Heat-bath dynamics of the Blume–Emery–Griffiths chain

Each site of an infinite chain has a spin +, 0 or −. There may be no bond +− or −+. A configuration's weight has a factor 4 for each bond ++ or −−, 1/2 for each spin 0 and 2 for each spin +. At rate 1 each site is redrawn given all the others. Bound the generator's gap Δ in equilibrium.

All bounds are rounded outwards (lower ones down, upper ones up).

Minus the generator is H = Σhᵢ, with projectors hᵢ = 1 − (conditional average over site i). In each context, with a dot for that site, the odds of +:0:− are
64:1:0 in +·+
16:1:0 in +·0 0·+
4:1:2 in 0·0
0:1:8 in 0·− −·0
0:1:32 in −·−
Elsewhere its value is forced.
The moves connect all fillings of 2 or more sites, so only constants are invariant.

Path coupling gives Δ ≥ κ if a one-site difference between two copies always heals faster, by κ, than it spreads. The same update rule extends to forbidden configurations, so the copies may pass through those. The difference heals at rate 1, and spreads at the total variation by which it shifts a neighbour's law. When the site beyond is +, 0, −, that is:
difference | either side | worst total
+/0 | 48/1105, 44/119, 8/9 | 16/9
+/− | 64/65, 16/17, 32/33 | 128/65
0/− | 16/17, 38/63, 8/99 | 32/17
So κ = 1 − 128/65 = −63/65, which fails.

On 2 free sites (in parentheses) between fixed ones, the slowest blocks of H are
+(+0,00,0−)− (and 1 more with this spectrum): [[9,−9,0], [−144,280,−136], [0,−17,17]]/153, characteristic polynomial x(153x² − 306x + 25), eigenvalues 0, (51 − 8√34)/51, (51 + 8√34)/51
0(++,+0,0+,00,0−,−0,−−)0: [[126,−63,−63,0,0,0,0], [−1008,1467,0,−153,0,−306,0], [−1008,0,1467,−153,−306,0,0], [0,−612,−612,1836,−306,−306,0], [0,0,−612,−153,1717,0,−952], [0,−612,0,−153,0,1717,−952], [0,0,0,0,−119,−119,238]]/1071, characteristic polynomial x(x − 2)²(1071x² − 1100x + 93)(1071x² − 3184x + 2177), eigenvalues 0, 0.0930, 0.934, 1.07, 1.91, …
0(+0,00,0−,−0,−−)− (and 1 more with this spectrum): [[297,−99,0,−198,0], [−396,1210,−616,−198,0], [0,−77,693,0,−616], [−396,−99,0,1167,−672], [0,0,−77,−21,98]]/693, characteristic polynomial x(x − 1)(x − 2)(891x² − 1782x + 395), eigenvalues 0, (99 − 4√341)/99, 1, (99 + 4√341)/99, 2

The transfer matrix on +, 0, − is [[16,1,0], [4,1,2], [0,1,8]]/2. From 2x³ − 25x² + 73x − 16 = 0 its top eigenvalue is 8.133, with left vector (1, 0.06656, 0.01610) and right (1, 0.2662, 0.03221). Unrounded, these give P(++) = 0.966013, P(+0) = 0.016074, P(0+) = 0.016074, P(00) = 0.001070, P(0−) = 0.000259, P(−0) = 0.000259, P(−−) = 0.000251.

Upper bounds. A test function Σₓe^(ikx)uₓ gives Δ ≤ f/S, its Dirichlet form over its variance, per site. Below, [w] is 1 where the string w occurs and 0 elsewhere. For u = [−−] at k = 0, f sums probability × rate × |change|² over one direction of each move that contributes: 0(−→0)− 0.0001273 × 1/9 × 1; −(−→0)0 0.0001273 × 1/9 × 1; −(−→0)− 0.0001232 × 1/33 × 4. S is the Fourier sum of the covariances at all distances, and both come from unrounded values. The best few distinct bounds from each length of string, with k the best multiple of π/2 or π/3 for each u:
u | mean | covariance at distance 0, 1, … | k | S | f | Δ ≤
spin | 0.982 | 0.0191, 0.00277, 0.00120 | 0 | 0.02950 | 0.01687 | 0.572
[+] | 0.982 | 0.0176, 0.00152, 0.000553 | 0 | 0.02285 | 0.01659 | 0.727
[−] | 0.000509 | 0.000509, 0.000250, 0.000127 | 0 | 0.001525 | 0.0001260 | 0.0827
[+] − [0] | 0.965 | 0.0689, 0.00432, 0.00129 | 0 | 0.0827 | 0.0662 | 0.801
[0−] | 0.000259 | 0.000259, −6.70×10⁻⁸, 1.89×10⁻⁶ | 0 | 0.0002666 | 0.00009770 | 0.367
[−−] | 0.000251 | 0.000250, 0.000123, 0.0000605 | 0 | 0.000742 | 0.0000432 | 0.0583
[0−−] | 0.000127 | 0.000127, −1.62×10⁻⁸, −1.62×10⁻⁸ | 0 | 0.000129 | 0.0000162 | 0.126
[−−−] | 0.000123 | 0.000123, 0.0000606, 0.0000298 | 0 | 0.0003633 | 0.00003047 | 0.0839
Optimizing u on 2, 3, 4, 5, 6 sites (4, 10, 24, 58, 140 parameters, 0.1 s) gives Δ ≤ 0.0504, 0.0302, 0.0256, 0.0235, 0.0223 at k = 0.

Lower bounds. Let εₘ be the least nonzero level of m consecutive terms with the worst fixed boundary. Terms more than 1 apart commute, so their products are ≥ 0, and ‖h‖ ≤ 1. Squaring the block and adding its translates, as Knabe did, then gives Δ ≥ (mεₘ − 1)/(m − 1), which no length below makes positive. More flexibly, a semidefinite program makes Σᵢⱼhᵢhⱼ/(m − |i − j|) − γΣhᵢ/m + Y⊗1 − 1⊗Y ≥ 0 on the block, where Y acts on the excited states of m − 1 terms, within each class of strings that they connect. Over all translates Y cancels and only distant products are missing, so H² ≥ γH and Δ ≥ γ.
m | largest matrix | εₘ ≥ | that boundary | unknowns in Y | γ | seconds
2 | 7 | 0.0853 | +…− | 9 | fails (≈ −0.81) | 0.02
3 | 17 | 0.0266 | 0…0 | 79 | fails (≈ −0.13) | 0.04
4 | 41 | 0.0122 | 0…0 | 528 | fails (≈ −0.018) | 0.2
5 | 99 | 0.00834 | 0…0 | 3244 | fails (≈ −0.0066) | 11
6 | 239 | 0.00594 | 0…− | – | not run | 0.07

So Δ ≤ 0.0223, and none of these lower bounds is positive.